Ground-state bootstrap of a Kerr oscillator and one linear mode with one- and two-photon driving

Bosonic modes a and b have, with no cut-off on the number of quanta,
  H = a†²a² − a†a + 0.25(a†² + a²) + 4b†b − 0.5(b† + b) + 2(a†b† + ab) − (a†b + b†a).
Bound its lowest eigenvalue E₀ on both sides.

Bounds, including derived ones, are rounded outwards (lower ones down, upper ones up). Widths and growth factors come from the printed numbers, and keep two significant digits.

Means are taken in a ground state, averaged over complex conjugation, so they are real. The equations of motion are
  [a, H] = 2a†a² + 0.5a† − a + 2b† − b
  [b, H] = 2a† − a + 4b − 0.5
Stationarity, ⟨[O, H]⟩ = 0, gives
  O = a: 2⟨a†a²⟩ − 0.5⟨a⟩ + ⟨b⟩ = 0
  O = b: ⟨a⟩ + 4⟨b⟩ − 0.5 = 0
  O = a²: 4⟨a†a³⟩ + ⟨a†a⟩ − 2⟨ab⟩ + 4⟨b†a⟩ + 0.5 = 0
  O = a†b: −2⟨a†b†a²⟩ + 2⟨a²⟩ − ⟨a†a⟩ − 0.5⟨ab⟩ + 5⟨b†a⟩ − 2⟨b²⟩ + ⟨b†b⟩ − 0.5⟨a⟩ = 0
  O = ab: 2⟨a†a²b⟩ − ⟨a²⟩ + 2⟨a†a⟩ + 3⟨ab⟩ + 0.5⟨b†a⟩ − ⟨b²⟩ + 2⟨b†b⟩ − 0.5⟨a⟩ + 2 = 0
No operator lowers the ground energy, so ⟨O†[H, O]⟩ ≥ 0:
  O = a: −2⟨a†²a²⟩ − 0.5⟨a²⟩ + ⟨a†a⟩ − 2⟨ab⟩ + ⟨b†a⟩ ≥ 0
  O = a†: 2⟨a†²a²⟩ + 0.5⟨a²⟩ + 3⟨a†a⟩ + 2⟨ab⟩ − ⟨b†a⟩ − 1 ≥ 0
  O = b: −2⟨ab⟩ + ⟨b†a⟩ − 4⟨b†b⟩ + 0.5⟨b⟩ ≥ 0
  O = b†: 2⟨ab⟩ − ⟨b†a⟩ + 4⟨b†b⟩ − 0.5⟨b⟩ + 4 ≥ 0
  O = a†a: −⟨a²⟩ − 2⟨ab⟩ + ⟨b†a⟩ ≥ 0
  O = a†b: 2⟨a†²b†a²b⟩ − 2⟨a†a²b⟩ + ⟨a†b†a²⟩ + 0.5⟨b†a²b⟩ − ⟨a†b†ab⟩ + 2⟨b†ab²⟩ − ⟨b†²ab⟩ + 0.5⟨a†ab⟩ − 4⟨ab⟩ + ⟨b†a⟩ − 5⟨b†b⟩ + 0.5⟨b⟩ ≥ 0

For a short certificate, H equals −7.2 + v†Gv, where the positive pivots of G's Gaussian elimination show that it is a sum of squares:
  v = (b, a†a, b†, a, a†, 1), G = [3.558, 0.024, 0, −1.36, 1.21, −0.54; 0.024, 1, −0.024, −0.02, 0.02, −2.39; 0, −0.024, 0.442, 0.79, 0.36, 0.04; −1.36, −0.02, 0.79, 2.004, 0.25, 0.2; 1.21, 0.02, 0.36, 0.25, 0.776, −0.22; −0.54, −2.39, 0.04, 0.2, −0.22, 5.982], pivots ≈ 3.6, 1.0, 0.44, 0.071, 0.0052, 0.19
So E₀ ≥ −7.2.

By themselves, squares O†O with O above weight 2 add nothing, since their leading terms can't cancel. They count in the rows that impose both ⟨O†O⟩ ≥ 0 and ⟨O†[H, O]⟩ ≥ 0. The weights are 1 for a and 2 for b. The table has the least and greatest ⟨H⟩ that the constraints allow, for all O up to a weight, from exactly checked semidefinite duals. The width between them is relative to 0.890, the best upper bound's gain over the best coherent state, whose energy is about −3.583.

constraints | free moments | lower | upper | width | seconds
squares only | 16 | −5.224 | none | — | 0.02
both, weight 2 | 14 | −5.224 | −2.082 | 3.5 | 0.04
both, weight 3 | 33 | −4.581 | −3.377 | 1.4 | 0.1
both, weight 4 | 60 | −4.4826 | −4.382 | 0.11 | 0.5
both, weight 5 | 102 | −4.47289 | −4.436 | 0.041 | 3
both, weight 6 | 154 | −4.47276021 | −4.472675 | 9.6×10⁻⁵ | 25
both, weight 7 | 227 | −4.472760069 | −4.472760066 | 3.4×10⁻⁹ | 170

A trial state with 30 oscillator states a mode gives E₀ ≤ −4.472760068. With constraints left out at weight 5, each bound's distance from the opposite end of the best interval, [−4.472760069, −4.472760068], grows by the factor in brackets:

restriction | lower | upper
O above weight 2 only annihilates | −5.217 (×5700) | −2.084 (×65)
O above weight 2 has at most one creation operator | −4.484 (×87) | −4.344 (×3.5)
no O above weight 2 mixes modes | −4.518 (×350) | −4.028 (×12)
⟨O†[H, O]⟩ ≥ 0 only to weight 4, stationarity kept | −4.4743 (×12) | −4.418 (×1.5)
⟨O†O⟩ only to weight 4 | −4.47317 (×3.2) | −4.432 (×1.1)

With ⟨H⟩ at most the trial state's energy, the constraints bound other means, beside uncertified values.

mean of | certified at weight 5 | an optimum with squares only
a†a | [2.01284, 2.01344] | 2.13
b†b | [1.09977, 1.10010] | 1.35
a†²a² | [3.2315, 3.2332] | 3.12
a† + a | [−0.11649, −0.11587] | −0.096
a†² + a² | [−3.14758, −3.14658] | −3.31
a†b + b†a | [2.63376, 2.63476] | 2.71
a†b† + ab | [−3.26586, −3.26533] | −3.97
a†b†ab | [2.75312, 2.75385] | not fixed

The best coherent state, rounded to a = −1.4i and b = 0.1 − i, gives E₀ ≤ −3.558. The ratio ⟨a†²a²⟩/⟨a†a⟩² is in [0.7971, 0.7981], so the number distribution is narrower than Poisson's. The covariance of a†a and b†b is positive, in [0.5381, 0.5402].